The Ising ferromagnet in a field on a two-dimensional net with coordination 3, 5 and 6, from its Lee–Yang zeros

The infinite net has sites A, B and C in each cell (r₁,r₂). The bonds are A–A(0,1), A–B(−1,0), A–C, A–C(0,−1), B–C, B–C(0,−1), C–C(0,1) and their translates, where a bare letter means cell 0. Relative to all spins up, each bond of unlike spins has weight u = e^(−2βJ) = 1/2, and each down spin z = e^(−2βh) = 1/3. Bound p = lim (ln Z)/N per site.

Bounds are rounded outwards (lower ones down, upper ones up), and the table's gaps come from the printed numbers.

By Lee and Yang all zeros lie at z = e^(iθ), so p is the mean of g(x) = ½ ln(4/9 + (1/3)x) over x = 2 − 2cos θ in [0, 4], and g's derivatives alternate in sign. The cluster expansion p = Σ bₖzᵏ gives cₖ = ⟨cos kθ⟩ = −k bₖ, and then ⟨x⟩ = 2 − 2c₁, ⟨x²⟩ = 6 − 8c₁ + 2c₂, and so on.

A cell has one site of coordination 3, one site of coordination 5 and one site of coordination 6, seven bonds, three triangles and three four-rings. Expanding the density of down spins on Weitz's tree of self-avoiding walks gives, per cell of three sites:
3b₁ = u³ + u⁵ + u⁶, so c₁ = −11/192
3b₂ = (1/2)u⁶ + 2u⁷ − (1/2)u¹⁰ − 2u¹¹ − (3/2)u¹², so c₂ = −59/4096
3b₃ = u⁸ + (7/3)u⁹ + 5u¹⁰ − 11u¹² − 8u¹³ + (1/3)u¹⁵ + 2u¹⁶ + 6u¹⁷ + (10/3)u¹⁸, so c₃ ≈ −0.009783
3b₄ = 4u¹⁰ + 10u¹¹ + (17/4)u¹² − 12u¹³ − 17u¹⁴ − 32u¹⁵ − 32u¹⁶ + 28u¹⁷ + 63u¹⁸ + 26u¹⁹ − (17/4)u²⁰ − 10u²² − 20u²³ − (35/4)u²⁴, so c₄ ≈ −0.008471
3b₅ = 6u¹¹ + 10u¹² + 14u¹³ + 6u¹⁴ − (149/5)u¹⁵ − 96u¹⁶ − 124u¹⁷ + 6u¹⁸ + 132u¹⁹ + 182u²⁰ + 250u²¹ + 94u²² − 252u²³ − 297u²⁴ − (329/5)u²⁵ + 21u²⁶ + 49u²⁸ + 70u²⁹ + (126/5)u³⁰, so c₅ ≈ −0.007778
The next cₖ are about −0.00724, −0.00663, −0.00608, −0.00554.

For k = 0, 1, …, the moments mₖ = ⟨xᵏ⟩ begin 1, 203/96, 39503/6144, 4239943/196608, then about 75.7496, 273.332. The means of (4 − x)xᵏ begin 181/96, 4155/2048, 272147/65536, then about 10.5122, 29.6664. These means, and the rules and series below, use the unrounded cₖ.

A Gauss, Radau or Lobatto rule replaces the spectrum by a few weighted nodes with the same moments up to order K, fixing none, one or both ends of x's range as nodes. The others are the roots of a polynomial that is orthogonal under the weight which vanishes at those ends. The rule integrates a Hermite interpolant of g, whose remainder has one sign, so rules with a node at 0 give lower bounds and the others upper bounds.
K = 1: Lobatto gives (181/384) g(0) + (203/384) g(4) ≈ −0.19112 + 0.15208, so p ≥ −0.040.
   Gauss gives g(203/96), so p ≤ 0.070.
K = 2: Radau gives 0.3045 g(0) + 0.69546 g(3.0406) ≈ −0.1235 + 0.1311, so p ≥ 0.007.
   Radau gives 0.6448 g(1.076) + 0.3552 g(4) ≈ −0.0707 + 0.1022, so p ≤ 0.032.
K = 3: Lobatto gives 0.223556 g(0) + 0.50748 g(2.0468) + 0.268964 g(4) ≈ −0.09064 + 0.03027 + 0.07738, so p ≥ 0.0170.
   Gauss, from the roots of x² − 4.07020x + 2.17725, gives 0.47164 g(0.63354) + 0.52836 g(3.4367) ≈ −0.09956 + 0.12251, so p ≤ 0.0230.
K = 4: Radau, from the roots of x² − 5.04862x + 5.15219, gives 0.17585 g(0) + 0.39661 g(1.4198) + 0.427543 g(3.62882) ≈ −0.07130 − 0.01703 + 0.10758, so p ≥ 0.0192.
   Radau, from the roots of x² − 3.0686x + 1.0995, gives 0.37046 g(0.41422) + 0.41396 g(2.6544) + 0.2156 g(4) ≈ −0.10010 + 0.05891 + 0.06202, so p ≤ 0.0209.

Gaps are relative to the last row's midpoint, p ≈ 0.0201.
K | p ≥ | p ≤ | gap/p
5 | 0.01982 | 0.02027 | 2.2%
6 | 0.01998 | 0.02012 | 0.70%
7 | 0.020034 | 0.020072 | 0.19%
8 | 0.020047 | 0.020059 | 0.060%
9 | 0.0200513 | 0.0200547 | 0.017%
These rules and 9 exact moments took 2 s. Up to K = 1 the lower rules don't beat the trivial p ≥ 0. The cluster expansion begins with about 0.019097 + 0.00080024 + 0.00012078 + 2.6146×10⁻⁵ ≈ 0.02004. Over a range of z, until the bounds grow wide, K = 8 gives:
z | p ≥ | p ≤
1/10 | 0.005804 | 0.005805
1/4 | 0.014833 | 0.014835
1/3 | 0.020047 | 0.020059
1/2 | 0.03085 | 0.03127

The magnetization is M = ⟨(8/9)/(4/9 + (1/3)x)⟩. That function's derivatives have the opposite signs, so the K = 9 rules swap sides and give 0.957546 ≤ M ≤ 0.957611. Using only |cₖ| ≤ 1 beyond order 9 would leave a gap of 4.9×10⁻⁶ in p, 1.4 times the one in the row K = 9.